The Neumann gap of a polyomino of 23 squares

· A B · · · ·
· C D E · · ·
F G H · · I ·
· J K L M N O
· · P · · Q ·
R S T U · · ·
V · W · · · ·

With ∂ψ/∂n = 0 on the boundary of these 23 unit squares, the continuum −∇² has λ₁ = 0. Bound λ₂. Where does the comparison with a graph lose?

Bounds are rounded outwards (lower ones down, upper ones up). Widths come from the printed bounds.

Let m be the mean of ψ on a square. Over adjacent pairs, Σ(m − m′)² ≤ ∫|∇ψ|², and the variance within the squares is at most ∫|∇ψ|²/π². Adding the variances between and within them gives 1/λ₂ ≤ 1/a + 1/π², where a is the gap of the squares' graph Laplacian.

Dropping AC, CG and GJ leaves a tree. Join every pair of squares by its path. By Cauchy–Schwarz, 23/a is at most the largest total length of the paths through one link.

link | smaller side | sizes | each side's summed distances to it | total length
HK | ABCDEFGH | 8, 15 | 13, 40 | 8×15 + 15×13 + 8×40 = 635
KP | PRSTUVW | 7, 16 | 14, 40 | 7×16 + 16×14 + 7×40 = 616
PT | RSTUVW | 6, 17 | 8, 56 | 6×17 + 17×8 + 6×56 = 574
KL | ILMNOQ | 6, 17 | 12, 43 | 6×17 + 17×12 + 6×43 = 564
LM | IMNOQ | 5, 18 | 7, 60 | 5×18 + 18×7 + 5×60 = 516
DH | ABCDE | 5, 18 | 5, 58 | 5×18 + 18×5 + 5×58 = 470
MN | INOQ | 4, 19 | 3, 78 | 4×19 + 19×3 + 4×78 = 445
ST | RSV | 3, 20 | 3, 75 | 3×20 + 20×3 + 3×75 = 345
RS | RV | 2, 21 | 1, 95 | 2×21 + 21×1 + 2×95 = 253
BD | AB | 2, 21 | 1, 78 | 2×21 + 21×1 + 2×78 = 219
GH | FG | 2, 21 | 1, 65 | 2×21 + 21×1 + 2×65 = 193
RV | V | 1, 22 | 0, 116 | 22 + 116 = 138
AB | A | 1, 22 | 0, 99 | 22 + 99 = 121
IN | I | 1, 22 | 0, 99 | 22 + 99 = 121
NO | O | 1, 22 | 0, 99 | 22 + 99 = 121
NQ | Q | 1, 22 | 0, 99 | 22 + 99 = 121
FG | F | 1, 22 | 0, 86 | 22 + 86 = 108
CD | C | 1, 22 | 0, 80 | 22 + 80 = 102
DE | E | 1, 22 | 0, 80 | 22 + 80 = 102
TU | U | 1, 22 | 0, 80 | 22 + 80 = 102
TW | W | 1, 22 | 0, 80 | 22 + 80 = 102
JK | J | 1, 22 | 0, 60 | 22 + 60 = 82

So a ≥ 23/635 and λ₂ ≥ 0.0360. The full Laplacian has the diagonal (2, 2, 3, 4, 1, 1, 4, 3, 1, 2, 4, 2, 2, 4, 1, 2, 1, 2, 2, 4, 1, 1, 1). With 0.0668 taken off it, the pivots are 1.93, 1.42, 2.23, 2.39, 0.515, 0.933, 2.13, 1.17, 0.933, 1.06, 0.680, 0.462, −0.230, 7.20, 0.794, 8.62, 0.181, 1.93, 1.42, 2.73, 0.567, 0.147, 0.0015. Only M's is negative, so a > 0.0668 and λ₂ ≥ 0.0663. From above, try a bilinear ψ with these corner values:

  ·  −2  −2  −2   ·   ·   ·   ·
  ·  −2  −2  −2  −1   ·   ·   ·
 −2  −2  −1  −1  −2  22  21   ·
 −2  −2  −1   1  10  19  22  23
  ·  −2  −3  −1  10  19  22  23
−17 −16 −11 −10 −12  22  21   ·
−17 −16 −13 −12 −11   ·   ·   ·
−17 −18 −13 −13   ·   ·   ·   ·

Summed from A to W, ∫|∇ψ|² = (0 + 0 + 4 + 6 + 4 + 0 + 6 + 16 + 28 + 10 + 48 + 610 + 486 + 54 + 6 + 448 + 28 + 6 + 106 + 30 + 12 + 10 + 4)/6 = 961/3, ∫ψ² = (144 + 144 + 112 + 84 + 82 + 144 + 84 + 16 + 15886 + 148 + 60 + 1204 + 7812 + 15156 + 18228 + 1630 + 15886 + 9804 + 7108 + 4776 + 4560 + 10408 + 5854)/36 = 59665/18 and ∫ψ = −1/2. Without its mean, ψ gives λ₂ ≤ 0.0967. On triangles of diameter h, Crouzeix–Raviart elements with Liu's correction, and conforming linear ones, give these lower and upper bounds:

h | edges | lower | upper | width/upper | time
1 | 159 | 0.0743 | 0.0963 | 23% | 10 ms
1/2 | 594 | 0.0798 | 0.0888 | 10% | 30 ms
1/4 | 2292 | 0.0823 | 0.0859 | 4.2% | 70 ms
1/8 | 9000 | 0.0833 | 0.0848 | 1.8% | 0.4 s (also bounding λ₃ to λ₆)

Test each step on an accurate normalized trial state, of energy 0.08404 (uncertified). Its Σ(m − m′)² is 0.06865, which is 82% of that energy. Its means carry 99.4% of the norm, and their Rayleigh quotient on the graph is 0.0691, against a ≈ 0.0669. The largest jumps in m are 0.14 at LM, 0.11 at KL, 0.10 at KP and 0.10 at PT.